Forces and potentials from energy bounds for ¹A₁, ³A₁ and ³T₂ in BeH₄⁶⁺ (centred tetrahedron, R = 1.5 bohr)

Two electrons move in the continuum around fixed nuclei: H(1), H(2), H(3) and H(4) form a regular tetrahedron, at a distance R from Be at its centre, where R = 1.5. In atomic units Ĥ = h₁ + h₂ + 1/r₁₂, with h = −∇²/2 − 4/r_Be − 1/r_H(1) − 1/r_H(2) − 1/r_H(3) − 1/r_H(4). Energies omit the nuclear repulsion, 4·4/1.5 + 6·1/2.45 ≈ 13.116. The point group is Td, with Be at (0, 0, 0) and H(1) at (0.87, 0.87, 0.87) and the others placed by symmetry. In each of the sectors ¹A₁ (totally symmetric), ³A₁ and ³T₂ (transforming like z), the levels are E₀ ≤ E₁ ≤ …, with each multiplet counted once. What does an enclosure of E₀ prove about the exact state?

Bounds are rounded outwards (lower ones and ρ down, upper ones up), and the factor 2λ + 2c − s is rounded up. Relative widths come from the printed numbers.

Certified lower bounds on the levels of h include −10.668 (1a₁), −4.624 (1t₂), −4.546 (2a₁), −3.117 (2t₂), −2.565 (3t₂) and −2.462 (3a₁). Their sums bound the levels of Ĥ, as the repulsion is positive. Bazley's projection, 1/r₁₂ ≥ (Q r₁₂ Q)⁻¹ with Q spanned by the pairs of 27 orbitals, restores part of it:

sector | some low configurations without repulsion | Bazley's E₀ ≥ | Bazley's E₁ ≥
¹A₁ | (1a₁)² −21.336, 1a₁ 2a₁ −15.214, 1a₁ 3a₁ −13.130 | −19.204 | −14.297
³A₁ | 1a₁ 2a₁ −15.214, 1a₁ 3a₁ −13.130 | −14.431 | −13.018
³T₂ | 1a₁ 1t₂ −15.292, 1a₁ 2t₂ −13.785, 1a₁ 3t₂ −13.233 | −14.401 | −13.135

A normalized ψ of K correlated Gaussians has λ = ⟨Ĥ⟩ and r = (Ĥ − λ)ψ. Even with half its kinetic energy, h is certified to stay above −21. So with T the electrons' kinetic energy and any s > 0, Ĥ + c ≥ (T + s)/2 for c = 42 + s/2. Given ρ ≤ E₁ and μ ≥ ⟨r|(Ĥ + c)⁻¹|r⟩, the weighted Temple inequality bounds λ − E₀ by ε = μ(ρ + c)/(ρ − λ). Where Bazley's bound on E₀ is closer, ε is the distance to that. The part χ of ψ orthogonal to the exact state lies above ρ and has ⟨χ|Ĥ − E₀|χ⟩ ≤ ε, so ‖χ‖² ≤ b = ε/(ρ − λ) and ⟨χ|T|χ⟩ ≤ τ = 2ε + (2λ + 2c − s)b. By hydrogen's inequality ⟨χ|1/r|χ⟩ ≤ ‖χ‖‖∇χ‖, its 1/r₁₂ is at most √(bτ), and its Σ1/r over both electrons twice that. For an operator A ≥ 0, √⟨A⟩ obeys the triangle inequality, so the exact mean lies between the two values (√⟨ψ|A|ψ⟩ ± √⟨χ|A|χ⟩)², once the larger is divided by 1 − b. Each step is rounded outwards, with μ covering the rounding of λ, and each ± has one more unit in its last digit for the rounding of the root before it. Each Σ1/r is averaged over equivalent centres.

¹A₁ has ρ = −14.297, s = 10 and c = 47. Some smaller bases give:

K | λ | μ | ε | b | τ | √(T in ψ) ± √τ | exact T
8 | −18.982 | 0.0201 | 0.141 | 0.0301 | 1.67 | 3.69 ± 1.31 | [5, 26]
16 | −18.9891 | 0.00202 | 0.0141 | 0.00301 | 0.167 | 3.695 ± 0.410 | [10.7, 17.0]
32 | −18.98980 | 0.000158 | 0.00111 | 0.000237 | 0.0132 | 3.695 ± 0.116 | [12.8, 14.6]

At K = 64 (52 s), λ = −18.9898606 and μ = 8.01×10⁻⁶. Rounding up, ε = 0.0000559, b = 0.0000559/4.6928606 = 1.20×10⁻⁵, τ = 2·0.0000559 + 46.03·1.20×10⁻⁵ = 0.000665 and √(bτ) = 8.94×10⁻⁵.

A | mean in ψ | its root ± √(bound in χ) | exact mean | relative width
T | 13.65387 | 3.6951 ± 0.0259 | [13.46, 13.85] | 2.9%
1/r₁₂ | 2.190434 | 1.48001 ± 0.00947 | [2.162, 2.219] | 2.6%
Σ1/r_Be | 7.37444 | 2.7156 ± 0.0135 | [7.30, 7.45] | 2.0%
Σ1/r_H(1) | 1.33410 | 1.1550 ± 0.0135 | [1.303, 1.366] | 4.7%

³A₁ has ρ = −13.018, s = 10 and c = 47. Some smaller bases give:

K | λ | μ | ε | b | τ | √(T in ψ) ± √τ | exact T
8 | −14.408 | 0.0236 | 0.023 | 0.0166 | 0.963 | 3.186 ± 0.983 | [4, 18]
16 | −14.4194 | 0.00360 | 0.0116 | 0.00828 | 0.481 | 3.187 ± 0.695 | [6.2, 15.2]
32 | −14.42088 | 0.000330 | 0.00800 | 0.00571 | 0.331 | 3.187 ± 0.577 | [6.8, 14.3]

At K = 64 (51 s), λ = −14.421021 and μ = 2.35×10⁻⁵. Rounding up, ε = 0.000570, b = 0.000570/1.403021 = 0.000407, τ = 2·0.000570 + 55.16·0.000407 = 0.0236 and √(bτ) = 0.00310.

A | mean in ψ | its root ± √(bound in χ) | exact mean | relative width
T | 10.1593 | 3.187 ± 0.155 | [9.1, 11.2] | 21%
1/r₁₂ | 0.76119 | 0.8725 ± 0.0558 | [0.66, 0.87] | 28%
Σ1/r_Be | 5.00369 | 2.2369 ± 0.0789 | [4.65, 5.37] | 14%
Σ1/r_H(1) | 1.33168 | 1.1540 ± 0.0789 | [1.15, 1.53] | 29%

³T₂ has ρ = −13.135, s = 10 and c = 47. Some smaller bases give:

K | λ | μ | ε | b | τ | √(T in ψ) ± √τ | exact T
16 | −14.384 | 0.00703 | 0.017 | 0.0137 | 0.791 | 3.121 ± 0.891 | [4, 17]
32 | −14.3873 | 0.000778 | 0.0137 | 0.0110 | 0.635 | 3.121 ± 0.798 | [5, 16]
64 | −14.38762 | 8.08×10⁻⁵ | 0.00219 | 0.00175 | 0.102 | 3.121 ± 0.321 | [7.8, 11.9]

At K = 128 (69 s), λ = −14.387657 and μ = 1.04×10⁻⁵. Rounding up, ε = 0.000282, b = 0.000282/1.252657 = 0.000226, τ = 2·0.000282 + 55.23·0.000226 = 0.0131 and √(bτ) = 0.00173.

A | mean in ψ | its root ± √(bound in χ) | exact mean | relative width
T | 9.7431 | 3.121 ± 0.116 | [9.0, 10.5] | 15%
1/r₁₂ | 0.85287 | 0.9235 ± 0.0417 | [0.77, 0.94] | 20%
Σ1/r_Be | 4.89720 | 2.2130 ± 0.0590 | [4.63, 5.17] | 11%
Σ1/r_H(1) | 1.34871 | 1.1613 ± 0.0590 | [1.21, 1.49] | 21%

The total energy E is E₀ ∈ [λ − ε, λ] plus the centres' own [13.1161, 13.1162]. The virial theorem gives the force on a uniform stretch, −R dE/dR = E + ⟨T⟩:

state | E | E + ⟨T⟩ | dE/dR | the frame tends to
¹A₁ | [−5.8739, −5.8736] | [7.5861, 7.9764] | [−5.32, −5.05] | expand
³A₁ | [−1.3055, −1.3048] | [7.7945, 9.8952] | [−6.6, −5.1] | expand
³T₂ | [−1.2719, −1.2714] | [7.7281, 9.2286] | [−6.2, −5.1] | expand

The exact means are ordered (with overlapping ones in braces) as follows.
T: {³T₂, ³A₁} < ¹A₁
1/r₁₂: {³A₁, ³T₂} < ¹A₁
Σ1/r_Be: {³T₂, ³A₁} < ¹A₁
Σ1/r_H(1): {³A₁, ³T₂, ¹A₁}